Heat-bath dynamics of sequences of 3 letters with forbidden neighbours

Each site of an infinite chain holds one of a, b, c. There may be no string cb. All allowed configurations have equal weight. At rate 1 each site is redrawn given all the others. Bound the generator's gap Δ in equilibrium.

All bounds are rounded outwards (lower ones down, upper ones up). The percentage width comes from the printed bounds.

Minus the generator is H = Σhᵢ, with projectors hᵢ = 1 − (conditional average over site i). In each context, with a dot for that site, the odds of a:b:c are
1:1:1 in a·a a·c b·a b·c
1:1:0 in a·b b·b
1:0:1 in c·a c·c
Elsewhere its value is forced.
The moves connect all fillings of 2 or more sites, so only constants are invariant.

Path coupling gives Δ ≥ κ if a one-site difference between two copies always heals faster, by κ, than it spreads. The same update rule extends to forbidden configurations, so the copies may pass through those. The difference heals at rate 1, and spreads at the total variation by which it shifts a neighbour's law. When the site beyond is a, b, c, that is:
difference | left | right | worst total
a/b | 1/3, 1/3, 1/2 | 0, 0, 0 | 1/2
a/c | 0, 0, 0 | 1/3, 1/2, 1/3 | 1/2
b/c | 1/3, 1/3, 1/2 | 1/3, 1/2, 1/3 | 1
So κ = 1 − 1 = 0, which fails.

H² is H plus anticommutators, and only nearby ones can be negative. They obey {hᵢ,hⱼ} ≥ −c(hᵢ + hⱼ), with c the largest canonical correlation below 1 between the two sites, given the rest. The leading cases, one for each nonzero value:
context | joint weights | c²
a··a | [[1,1,1], [1,1,1], [1,0,1]] | 1/9
a··b | [[1,1,0], [1,1,0], [1,0,0]] | 1/6
c··b | [[1,1,0], [0,0,0], [1,0,0]] | 1²/(2·1·2·1) = 1/4
So c ≤ 1/2: H² ≥ (1 − 2c)H just fails.

The transfer matrix on a, b, c is [[1,1,1], [1,1,1], [1,0,1]]. From x(x² − 3x + 1) = 0 its top eigenvalue is (3 + √5)/2, with left vector (1, 0.6180, 1) and right (1, 1, 0.6180). Unrounded, these give P(aa) = 0.1708, P(ab) = 0.1708, P(ac) = 0.1056, P(ba) = 0.1056, P(bb) = 0.1056, P(bc) = 0.0652, P(ca) = 0.1708, P(cc) = 0.1056.

Upper bounds. A test function Σₓe^(ikx)uₓ gives Δ ≤ f/S, its Dirichlet form over its variance, per site. Below, [w] is 1 where the string w occurs and 0 elsewhere. For u = [b] − [c] at k = 0, f sums probability × rate × |change|² over one direction of each move that contributes: (b→a)a 0.105573 × 1/3 × 1; (b→a)b 0.105573 × 1/2 × 1; (b→a)c 0.0652476 × 1/3 × 1; a(c→a) 0.105573 × 1/3 × 1; a(c→b) 0.105573 × 1/3 × 4; b(c→a) 0.0652476 × 1/3 × 1; b(c→b) 0.0652476 × 1/3 × 4; c(c→a) 0.105573 × 1/2 × 1. S is the Fourier sum of the covariances at all distances, and both come from unrounded values. The best few distinct bounds from each length of string, with k the best multiple of π/2 or π/3 for each u:
u | mean | covariance at distance 0, 1, … | k | S | f | Δ ≤
[a] | 0.447 | 0.247, −0.0292, −0.00426 | π | 0.2981 | 0.2195 | 0.737
[b] | 0.276 | 0.200, 0.0292, 0.00426 | 0 | 0.2683 | 0.1667 | 0.622
[a] − [b] | 0.171 | 0.694, −0.0292, −0.00426 | π | 0.7454 | 0.6056 | 0.813
[b] − [c] | 0 | 0.553, 0.146, 0.0213 | 0 | 0.894427 | 0.447214 | 0.501
[ab] | 0.171 | 0.142, −0.0292, −0.00426 | π/2 | 0.150 | 0.156 | 1.04
[bb] | 0.106 | 0.0944, 0.0292, 0.00426 | 0 | 0.163 | 0.157 | 0.964
[bbb] | 0.0403 | 0.0387, 0.0138, 0.00426 | 0 | 0.0762 | 0.101 | 1.33
[cab] | 0.0652 | 0.0610, −0.00426, −0.00426 | π | 0.0621 | 0.0723 | 1.17
Optimizing u on 2, 3, 4, 5, 6 sites (5, 13, 34, 89, 233 parameters, 0.3 s) gives Δ ≤ 0.500001, 0.500001, 0.500001, 0.500001, 0.500001 at k = 0.

Lower bounds. Let εₘ be the least nonzero level of m consecutive terms with the worst fixed boundary. Terms more than 1 apart commute, so their products are ≥ 0, and ‖h‖ ≤ 1. Squaring the block and adding its translates, as Knabe did, then gives Δ ≥ (mεₘ − 1)/(m − 1). Gosset and Mozgunov's weights j(m + 1 − j) on the terms give (28/27)(ε₆ − 3/28) at m = 6. A semidefinite program also finds a γ for which H² − γH splits into positive m-term pieces and positive distant products, so Δ ≥ γ.
m | largest matrix | εₘ ≥ | that boundary | Knabe | Gosset–Mozgunov | unknowns in the program | γ | seconds
2 | 8 | 1/2 | c…b | none | none | 16 | 0.499999 | 0.04
3 | 21 | 1/2 | c…b | 1/4 | 5/18 | – | not run | <0.01
4 | 55 | 1/2 | c…b | 1/3 | 5/14 | – | not run | <0.01
5 | 144 | 0.499999 | c…b | 0.374 | 0.390 | – | not run | 0.04
6 | 377 | 0.499999 | c…b | 0.399 | 0.407 | – | not run | 0.4

So 0.499999 ≤ Δ ≤ 0.500001, a width of under 0.001% of the upper bound.